Closed-form bounds for [5]triangulene in the Hubbard model

The molecule is C₄₆H₁₈, with the SMILES [CH]1C=CC2=CC3=CC4=CC5=CC=CC6=CC7=CC8=C9C%10=C%11C(=CC%12=C%13C(=C3C3=C4C(=C65)C7=C9C3=C%11%13)C2=C1[CH]%12)[CH]C1=C%10C(=C8)[CH]C=C1. Its 46 carbons, numbered in that order, have one π orbital each, and the 60 bonds are 1–2–…–31, 32–33–34–35, 36–37–38, 39–40–41–42–43, 44–45–46, 1–37, 4–36, 6–27, 8–29, 10–31, 14–31, 16–32, 18–43, 19–33, 20–41, 21–35, 22–39, 24–38, 25–35, 26–36, 28–34, 30–32, 40–46 and 42–44. The Hamiltonian is H = −t Σ hᵢⱼ + U Σ nᵢ↑nᵢ↓, where hᵢⱼ = Σσ (c†ᵢσ cⱼσ + h.c.) hops along a bond. Here t = 1 and U = 12, so energies are in units of t.

We bracket E₀, the lowest energy of this finite lattice model with 46 π electrons, from the bond graph and its spectrum. Working figures are rounded, while bounds come from interval arithmetic.

Bounds are rounded outwards (lower ones down, upper ones up), and working figures to the nearest. Gaps and percentages come from the printed bounds.

The graph is bipartite, with the 25 atoms 1, 3, 5, 7, 9, 11, 13, 15, 17, 19, 21, 23, 25, 27, 29, 31, 32, 34, 36, 38, 39, 41, 43, 44 and 46 on one sublattice and 21 on the other, so by Lieb's theorem the ground state has spin 2. Its adjacency matrix A has four zero eigenvalues, and the others are ±x, with x = 2.79637, 2.53005 (twice), 2.19283, 2.15494 (twice), 1.76637 (twice), 1.73205, 1.68328, 1.33983 (twice), 1.32648, 1.21643 (twice), 1 (three times), 0.88251 and 0.74844 (twice). Dropping the repulsion gives E₀ ≥ −2Σx ≥ −66.252.

Langer and Mattis's bound splits H − 138 by spin, into two copies of Tσ + 3Σsᵢ(nᵢσ − ½), where Tσ is one spin's hopping and sᵢ = 2nᵢ,−σ − 1 = ±1 is conserved. With s the diagonal matrix of those signs, each is at least −½tr√(A² + 9 − 3(As + sA)). Changing sign on one sublattice reverses only the last term, so by concavity it can be dropped:
E₀ ≥ 138 − tr√(A² + 9) ≈ 138 − 2(4.1012 + 2×3.9244 + 3.7160 + 2×3.6937 + 2×3.4814 + 3.4641 + 3.4400 + 2×3.2856 + 3.2802 + 2×3.2372 + 3×3.1623 + 3.1271 + 2×3.0920) − 4×3 = −18.0882, and the certified bound is E₀ ≥ −18.089.

Counting closed walks avoids the eigenvalues. From tr A² = 120, Jensen's inequality gives E₀ ≥ 138 − 46√(60/23 + 9) ≥ −18.730. The graph has 60 bonds, 102 two-bond paths, 174 three-bond paths, 28 three-armed stars and 15 6-cycles, so tr A⁴ = 2×60 + 4×102 = 528 and tr A⁶ = 2×60 + 12×102 + 6×174 + 12×28 + 12×15 = 2904. The Gauss rule with these moments of y = x² has nodes at the roots of 206y² − 1463y + 1452, 1.1928 and 5.9091, with weights 32.1904 and 13.8096. It can only overestimate √(y + 9), whose fourth derivative is negative, so E₀ ≥ −18.094, which recovers 99% of the 0.641 that Jensen lost.

For upper bounds, let the two spins fill the negative levels of −A with opposite staggered potentials ±Δ. At Δ = 5.8, with ω = √(x² + Δ²), each eigenvalue ±x contributes −x²/ω to the hopping energy and Δ/ω to the total staggered moment.

x | eigenvalues | ω | x²/ω | Δ/ω
2.79637 | 2 | 6.43892 | 1.21444 | 0.90077
2.53005 | 4 | 6.32781 | 1.01159 | 0.91659
2.19283 | 2 | 6.20069 | 0.77548 | 0.93538
2.15494 | 4 | 6.18739 | 0.75052 | 0.93739
1.76637 | 4 | 6.06301 | 0.51461 | 0.95662
1.73205 | 2 | 6.05310 | 0.49561 | 0.95819
1.68328 | 2 | 6.03932 | 0.46916 | 0.96037
1.33983 | 4 | 5.95274 | 0.30157 | 0.97434
1.32648 | 2 | 5.94975 | 0.29573 | 0.97483
1.21643 | 4 | 5.92619 | 0.24969 | 0.97871
1.00000 | 6 | 5.88558 | 0.16991 | 0.98546
0.88251 | 2 | 5.86676 | 0.13275 | 0.98862
0.74844 | 4 | 5.84809 | 0.09579 | 0.99178
0.00000 | 4 | 5.80000 | 0.00000 | 1.00000

The hopping energy is −19.48088, and the moment per atom is m = 0.964583. Each atom's double occupancy is (1 − mᵢ²)/4, and uneven moments only lower the total, so this spin-density wave's repulsion is at most 138(1 − m²) ≈ 9.60199, and E₀ ≤ −9.878. A self-consistent unrestricted determinant reaches −9.884.

A product of singlets puts the six-electron ground state on the hexagons {1, 2, 3, 4, 36, 37}, {6, 7, 8, 27, 28, 29}, {10, 11, 12, 13, 14, 31}, {19, 20, 21, 33, 34, 35} and {40, 41, 42, 44, 45, 46} (at most −1.3998 each) and the two-electron one on 15–16, 17–18, 22–39, 23–24, 25–26 and 30–32 (6 − √40 = −0.3246 each), and leaves one electron on each of atoms 5, 9, 38 and 43. The other 24 bonds average to zero, so E₀ ≤ −8.946.

With the unrestricted determinant, −18.089 ≤ E₀ ≤ −9.884, a gap of 83% of that state's binding energy from separate atoms. Redoing the closed-form constructions at other U gives:

U | E₀ ≥ | ≤ spin-density wave | ≤ product of singlets | gap to the best of these
0.5 | −61.244 | −60.546 | −46.969 | 1.2%
1 | −56.710 | −54.880 | −42.374 | 3.3%
2 | −48.959 | −43.761 | −34.463 | 12%
4 | −37.638 | −27.224 | −23.314 | 38%
8 | −24.789 | −14.602 | −13.073 | 70%
16 | −14.113 | −7.448 | −6.778 | 89%